Proving the ground-state spin of a triangular bipyramid as a site energy varies

The five sites have one orbital each, and the nine bonds are 1–2–3–4, 1–3, 1–4, 1–5, 2–4, 2–5 and 3–5. The Hamiltonian is H = −t Σ hᵢⱼ + U Σ nᵢ↑nᵢ↓, where hᵢⱼ = Σσ (c†ᵢσ cⱼσ + h.c.) hops along a bond. Here t = 1 and U = 6, so energies are in units of t.

Let H(λ) be this Hamiltonian with the energy of sites 4 and 5 raised by λ. E(S) is the finite model's lowest energy with four electrons and total spin S. Which spin is lowest at each point of 1.5 ≤ λ ≤ 4?

Lower bounds are rounded down, intervals where the spin is proved are rounded inwards, and those that contain a crossing outwards. Percentages come from the printed intervals.

Values on a grid prove nothing in between, but each E is a minimum of functions linear in λ, and so is concave. It therefore lies above the chord through any two lower bounds, between their points, and below the straight line ⟨H(λ)⟩ of any one trial state, whose slope is that state's occupation of the shifted sites. The lower bounds below come from verified Cholesky factorizations (the numbers of multiplets are 50 for S = 0 and 45 for S = 1; 0.1 s in all), and the lines from the lowest state at each point, rounded upwards.

λ | E(0) ≥ | line above E(0) | E(1) ≥ | line above E(1) | other spins ≥
1.5 | −1.9107 | −4.1235 + 1.4753λ | −1.8116 | −3.9644 + 1.4353λ | 0.2396
2.2 | −0.9045 | −3.986 + 1.4008λ | −0.8316 | −3.8367 + 1.366λ | 1.0735
2.42 | −0.5988 | −3.9358 + 1.379λ | −0.5900 | −2.4578 + 0.7719λ | 1.3308
2.5 | −0.4888 | −3.9169 + 1.3714λ | −0.5286 | −2.4365 + 0.7633λ | 1.4239
4 | 1.0185 | −1.9961 + 0.7537λ | 0.4937 | −1.9045 + 0.5996λ | 3.1270

The lines above E(1) from λ = 2.5 and 4 meet at λ ≈ 3.24985, at a height of 0.0441. The nearest rival chord, under E(0), is at 0.2647 there and clears both ends too, so S = 1 on that whole interval. Between λ = 2.42 and 2.5, the chord under E(1) minus the line −3.9358 + 1.379λ above E(0) goes from 0.00862 to −0.0403, which gives S = 0 from 2.42 up to 2.43409. Between λ = 2.5 and 2.42, the chord under E(0) minus the line −2.4365 + 0.7633λ above E(1) goes from 0.03945 to −0.009486, which gives S = 1 from 2.5 down to 2.436. The points were chosen one at a time, each near the middle of a long stretch that was still open. Using every interval's chords and the lines from its two ends, they decide this much:

point added | proved | share of the range left open
1.5 and 4 | S = 0 on (1.5, 1.67); S = 1 on (3.09, 4) | 57%
2.5 | S = 0 on (1.5, 2.04); S = 1 on (2.45, 4) | 16%
2.2 | S = 0 on (1.5, 2.388); S = 1 on (2.437, 4) | 2.0%
2.42 | S = 0 on (1.5, 2.43409); S = 1 on (2.43492, 4) | 0.033%

The singlet and the triplet cross somewhere in 2.43409 ≤ λ ≤ 2.43492. At λ = 2.42 their lines' slopes are 1.379 and 0.7719, so raising λ favours the triplet.